Magnetization steps of spins 5/2 on a ring of 6 with one edge capped

All 7 sites have spin s = 5/2. H = Σ J Sᵢ·Sⱼ over 8 bonds:
J = 1 on 1–2, 1–6, 1–7, 2–3, 2–7, 3–4, 4–5, 5–6
Bound the lowest energy E(S) of each total spin. With M the total Sᶻ, which M are provably the ground state's in H − hM?

Bounds on E(S) are rounded outwards (lower ones down, upper ones up), and the largest ε is rounded up. Gaps, steps and percentages come from the printed numbers.

The polarized state has E(35/2) = 8×6.25 = 50. A magnon Σ uᵢS⁻ᵢ lowers this by ε if εuᵢ = Σⱼ J sⱼ(uᵢ − uⱼ). Here Σⱼ J sⱼ is 7.5 on {1,2} and 5 on {3…7}, which leads to ε(ε³ − (35/2)ε² + (175/2)ε − 875/8)(ε³ − (45/2)ε² + 150ε − 2125/8) = 0. The largest ε is the top root of ε³ − (45/2)ε² + 150ε − 2125/8, just under 11.3303. With each spin split into 2s spins 1/2, magnons are bosons whose hard cores and SᶻSᶻ repulsion (J > 0) only raise the energy, so E(35/2 − k) ≥ 50 − 11.3303k, and ε is the saturation field.

For S = 7/2, split H − 0.3M into solvable pieces, whose minima add up to a lower bound. S(A) sums the spins on the sites A, and a ⊗ b → c gives the sizes of two spins and of their sum. M′ is a piece's own M:
  0.3 S₁·S₆ − 0.3M′ is least at 5/2 ⊗ 5/2 → 0: 0.3×(−8.75) − 0.3×0 = −2.625; likewise S₂·S₃
  0.4 S₄·S₅ − 0.3M′ is least at 5/2 ⊗ 5/2 → 0: 0.4×(−8.75) − 0.3×0 = −3.5
  0.7 S₃·S(2,4) is least at 5/2 ⊗ 5 → 5/2: 0.7×(−15) = −10.5; likewise S₆·S(1,5)
  0.3 S₄·S(3,5) is least at 5/2 ⊗ 5 → 5/2: 0.3×(−15) = −4.5; likewise S₅·S(4,6)
  0.5 S(1,2,7)² is least at spin 1/2: 0.5×0.75 = 0.375
Bonds in several pieces get their full J: 0.7 + 0.3 = 1 on 1–6, 3–4; 0.4 + 2×0.3 = 1 on 4–5 (and bonds equivalent by symmetry). The pieces' fields total 0.3 on 1…6; 0 on 7. The field missing on single spins costs at most 0.3×(5/2) = 0.75. Subtract the squares' s(s+1) terms, 13.125. The sum is −2×2.625 − 3.5 − 2×10.5 − 2×4.5 + 0.375 − 0.75 − 13.125 = −52.25, so at M = S, E(S) ≥ −52.25 + 0.3S.

A moment bound minimizes ⟨H⟩ requiring only ⟨O†O⟩ ≥ 0 for spin polynomials O of a given degree (at degree 3, scalars and vectors on connected sites), and that S² acts as S(S+1) in the moments used. From degree 2 it also uses two facts about a sector's lowest state: ⟨[H, Sᵢ·Sⱼ×Sₖ]⟩ = 0, and ⟨[O, [H, O]]⟩ ≥ 0 for O = Σ c Sᵢ·Sⱼ. At S = 7/2 the sizes are 12 (<0.1 s), 135 (<0.1 s) and 429 (0.2 s) moments. Certified bounds on E(S), with the pieces retuned for each S:
S | multiplets | magnons ≥ | pieces ≥ | degree 1 ≥ | degree 2 ≥ | degree 3 ≥ | trial ≤
33/2 | 6 | 38.669 | 37.500 | 25.708 | 38.572 | 38.669 | 38.670
31/2 | 21 | 27.339 | 26.000 | 15.504 | 27.951 | 28.143 | 28.154
29/2 | 56 | 16.009 | 16.000 | 5.991 | 18.079 | 18.342 | 18.365
27/2 | 126 | 4.678 | 6.500 | −2.839 | 8.920 | 9.227 | 9.261
25/2 | 252 | −6.652 | −2.500 | −10.992 | 0.458 | 0.787 | 0.831
23/2 | 455 | −17.982 | −11.000 | −18.471 | −7.320 | −6.982 | −6.931
21/2 | 750 | −29.313 | −18.000 | −25.278 | −14.417 | −14.082 | −14.023
19/2 | 1140 | −40.643 | −25.000 | −31.413 | −20.835 | −20.509 | −20.444
17/2 | 1610 | −51.973 | −31.500 | −36.875 | −26.575 | −26.260 | −26.190
15/2 | 2121 | −63.303 | −36.500 | −41.664 | −31.637 | −31.332 | −31.257
13/2 | 2604 | −74.634 | −41.500 | −45.776 | −36.020 | −35.718 | −35.640
11/2 | 2975 | −85.964 | −46.000 | −49.210 | −39.720 | −39.416 | −39.336
9/2 | 3150 | −97.294 | −49.000 | −51.961 | −42.731 | −42.422 | −42.339
7/2 | 3060 | −108.625 | −51.167 | −54.024 | −45.043 | −44.729 | −44.644
5/2 | 2666 | −119.955 | −51.500 | −55.391 | −46.637 | −46.324 | −46.242
3/2 | 1974 | −131.285 | −51.500 | −56.051 | −47.418 | −47.178 | −47.113
1/2 | 1050 | −142.616 | −51.500 | −55.960 | −47.377 | −47.241 | −47.208

Relative to the spectrum's width, about 50 + 47.208 = 97.208, the worst gaps to the trial energies are 98.1% for magnons (at S = 1/2), 6.9% for pieces (at S = 11/2), 13% for degree 1 (at S = 33/2), 0.41% for degree 2 (at S = 7/2) and 0.087% for degree 3 (at S = 7/2).

M = S is lowest wherever its trial energy − hS is below the lower bound − hS′ of every other spin S′. That proves these steps below saturation:
  M = 1/2 between h = 0 and −47.178 + 47.208 = 0.03
  M = 3/2 between h = −47.113 + 47.241 = 0.128 and −46.324 + 47.113 = 0.789
  M = 5/2 between h = −46.242 + 47.178 = 0.936 and −44.729 + 46.242 = 1.513
  M = 7/2 between h = −44.644 + 46.324 = 1.68 and −42.422 + 44.644 = 2.222
  M = 9/2 between h = −42.339 + 44.729 = 2.39 and −39.416 + 42.339 = 2.923
  M = 11/2 between h = −39.336 + 42.422 = 3.086 and −35.718 + 39.336 = 3.618
  M = 13/2 between h = −35.64 + 39.416 = 3.776 and −31.332 + 35.64 = 4.308
  M = 15/2 between h = −31.257 + 35.718 = 4.461 and −26.26 + 31.257 = 4.997
  M = 17/2 between h = −26.19 + 31.332 = 5.142 and −20.509 + 26.19 = 5.681
  M = 19/2 between h = −20.444 + 26.26 = 5.816 and −14.082 + 20.444 = 6.362
  M = 21/2 between h = −14.023 + 20.509 = 6.486 and −6.982 + 14.023 = 7.041
  M = 23/2 between h = −6.931 + 14.082 = 7.151 and 0.787 + 6.931 = 7.718
  M = 25/2 between h = 0.831 + 6.982 = 7.813 and 9.227 − 0.831 = 8.396
  M = 27/2 between h = 9.261 − 0.787 = 8.474 and 18.342 − 9.261 = 9.081
  M = 29/2 between h = 18.365 − 9.227 = 9.138 and 28.143 − 18.365 = 9.778
  M = 31/2 between h = 28.154 − 18.342 = 9.812 and 38.669 − 28.154 = 10.515
  M = 33/2 between h = 38.67 − 28.143 = 10.527 and 50 − 38.67 = 11.33
The widest of these, at 33/35 of the full M, spans 7.1% of the saturation field.